Sharing the field among bonds: the XYZ model in a field on an infinite decorated chain of three sites per cell

Each site has a spin ½ with Pauli matrices X, Y, Z, and a string is a product of these. H is the sum of h over all shifts of the site numbers by multiples of 3. Enclose the ground-state energy per cell, e₀, for
  (a) h = −4X₁X₂ + Y₁Y₂ − 4X₁X₃ − Y₁Y₃ − Z₁Z₃ − 3X₁X₅ − Y₁Y₅ − Z₁Z₅ − 4X₂X₄ + Y₂Y₄ + Z₂Z₄ − Z₁ − 3Z₂ − 3Z₃
  (b) h = 4X₁X₂ − Z₁Z₂ + 4X₁X₃ − Y₁Y₃ + Z₁Z₃ + 2X₁X₅ − Z₁Z₅ − 3X₂X₄ − Y₂Y₄ − Z₂Z₄ − 8Z₁ − 6Z₂ − 8Z₃
  (c) h = −4X₁X₂ − Y₁Y₂ − 3X₁X₃ + Z₁Z₃ − 8X₁X₅ − 2Y₁Y₅ − 3X₂X₄ + Z₂Z₄ − 10Z₁ − 8Z₂ − 2Z₃
  (d) h = −5X₁X₂ − 2Y₁Y₂ − Z₁Z₂ − 8X₁X₃ − 2Y₁Y₃ − 5X₁X₅ − 2Y₁Y₅ − Z₁Z₅ − 2X₂X₄ + Y₂Y₄ + 2Z₂Z₄ − 10Z₁ − 6Z₂ − 4Z₃

Bounds are rounded outwards (lower ones down, upper ones up). Percentages come from the rounded numbers as printed.

(a) Giving each term its own lowest eigenvalue, e₀ ≥ −29. On one bond, ZZ = q = ±1 is conserved, so YY = −qXX and the second Z is q times the first. That leaves two anticommuting strings, so xXX + yYY + zZZ with fields −b and −b′ has the lowest level qz − √((x − qy)² + (b + qb′)²), listed below for q = 1 and then −1. Each site's field may be divided among its bonds so as to raise the total. Split h, up to shifts, into the left sides of
  −4X₁X₂ + Y₁Y₂ − (1/2)Z₁ − Z₂ ≥ min(−√(5² + (3/2)²), −√(3² + (1/2)²)) = −√109/2
  −4X₁X₃ − Y₁Y₃ − Z₁Z₃ − 3Z₃ ≥ min(−1 − √(3² + 3²), 1 − √(5² + 3²)) = −1 − 3√2
  −3X₁X₅ − Y₁Y₅ − Z₁Z₅ − (1/2)Z₅ ≥ min(−1 − √(2² + (1/2)²), 1 − √(4² + (1/2)²)) = −1 − √17/2
  −4X₂X₄ + Y₂Y₄ + Z₂Z₄ − (3/2)Z₂ − (1/2)Z₄ ≥ min(1 − √(5² + 2²), −1 − √(3² + 1²)) = 1 − √29
So e₀ ≥ −1 − 3√2 − √17/2 − √29 − √109/2 ≥ −17.9096.

For an upper bound, take these blocks side by side (unnormalized, with Z = 1 on ↑), repeated every three sites:
  7|↑⟩ + 6|↓⟩ on site 1, with ⟨X₁⟩ = 84/85, ⟨Y₁⟩ = 0, ⟨Z₁⟩ = 13/85
  4|↑⟩ + 3|↓⟩ on site 2, with ⟨X₂⟩ = 24/25, ⟨Y₂⟩ = 0, ⟨Z₂⟩ = 7/25
  2|↑⟩ + |↓⟩ on site 3, with ⟨X₃⟩ = 4/5, ⟨Y₃⟩ = 0, ⟨Z₃⟩ = 3/5
A term's mean is the product of its parts' means in the blocks. This gives ⟨h⟩ = −4·(84/85)·(24/25) − 4·(84/85)·(4/5) − (13/85)·(3/5) − 3·(84/85)·(24/25) − (13/85)·(7/25) − 4·(24/25)·(84/85) + (7/25)·(13/85) − 13/85 − 3·(7/25) − 3·(3/5) ≤ −16.4828.

Hence −17.9096 ≤ e₀ ≤ −16.4828, a gap of 8.7% of the trial energy's depth below the spectrum's mean (at 0). A ring of 12 sites gives −16.534 (uncertified).

(b) Term by term, e₀ ≥ −41. Split h, up to shifts, into the left sides of
  4X₁X₂ − Z₁Z₂ − (5/2)Z₁ − 4Z₂ ≥ min(−1 − √(4² + (13/2)²), 1 − √(4² + (3/2)²)) = −1 − √233/2
  4X₁X₃ − Y₁Y₃ + Z₁Z₃ − Z₁ − 8Z₃ ≥ min(1 − √(5² + 9²), −1 − √(3² + 7²)) = 1 − √106
  2X₁X₅ − Z₁Z₅ − 2Z₁ − (3/2)Z₅ ≥ min(−1 − √(2² + (7/2)²), 1 − √(2² + (1/2)²)) = −1 − √65/2
  −3X₂X₄ − Y₂Y₄ − Z₂Z₄ − (1/2)Z₂ − (5/2)Z₄ ≥ min(−1 − √(2² + 3²), 1 − √(4² + 2²)) = −1 − √13
So e₀ ≥ −2 − √13 − √65/2 − √106 − √233/2 ≥ −27.5645.

For an upper bound, take the state, repeated every three sites:
  7|↑↑↑⟩ − |↓↑↓⟩ − |↓↓↑⟩ on sites 1, 2 and 3, with ⟨X₁⟩ = ⟨Y₁⟩ = ⟨X₂⟩ = ⟨Y₂⟩ = 0, ⟨Z₁⟩ = 47/51, ⟨Z₂⟩ = ⟨Z₃⟩ = ⟨Z₁Z₂⟩ = ⟨Z₁Z₃⟩ = 49/51, ⟨X₁X₂⟩ = ⟨X₁X₃⟩ = −14/51, ⟨Y₁Y₃⟩ = 14/51
This gives ⟨h⟩ = 4·(−14/51) − 49/51 + 4·(−14/51) − 14/51 + 49/51 − (47/51)·(49/51) − (49/51)·(47/51) − 8·(47/51) − 6·(49/51) − 8·(49/51) ≤ −25.0649.

Hence −27.5645 ≤ e₀ ≤ −25.0649, a gap of 10% of the trial energy's depth below the spectrum's mean (at 0). A ring of 12 sites gives −25.364.

(c) Term by term, e₀ ≥ −43. Split h, up to shifts, into the left sides of
  −4X₁X₂ − Y₁Y₂ − 2Z₁ − 2Z₂ ≥ min(−√(3² + 4²), −√(5² + 0²)) = −5
  −3X₁X₃ + Z₁Z₃ − 2Z₁ − 2Z₃ ≥ min(1 − √(3² + 4²), −1 − √(3² + 0²)) = −4
  −8X₁X₅ − 2Y₁Y₅ − 4Z₁ − 4Z₅ ≥ min(−√(6² + 8²), −√(10² + 0²)) = −10
  −3X₂X₄ + Z₂Z₄ − 2Z₂ − 2Z₄ ≥ −4
So e₀ ≥ −23.

Both values of q tie on every bond, as these fields are tuned to make a product state exact. With ⟨Z⟩ = 1/2 and ⟨X⟩ = √3/2 on every site, ⟨h⟩ = −18·(3/4) + 2·(1/4) − 20·(1/2) = −23. The bounds meet, so e₀ = −23.

(d) Term by term, e₀ ≥ −51. Split h, up to shifts, into the left sides of
  −5X₁X₂ − 2Y₁Y₂ − Z₁Z₂ − 2Z₁ − 2Z₂ ≥ min(−1 − √(3² + 4²), 1 − √(7² + 0²)) = −6
  −8X₁X₃ − 2Y₁Y₃ − 4Z₁ − 4Z₃ ≥ −10
  −5X₁X₅ − 2Y₁Y₅ − Z₁Z₅ − 2Z₁ − 2Z₅ ≥ −6
  −2X₂X₄ + Y₂Y₄ + 2Z₂Z₄ − 2Z₂ − 2Z₄ ≥ min(2 − √(3² + 4²), −2 − √(1² + 0²)) = −3
So e₀ ≥ −25.

With ⟨Z⟩ = 1/2 and ⟨X⟩ = √3/2 on every site, ⟨h⟩ = −20·(3/4) − 20·(1/2) = −25. The bounds meet, so e₀ = −25.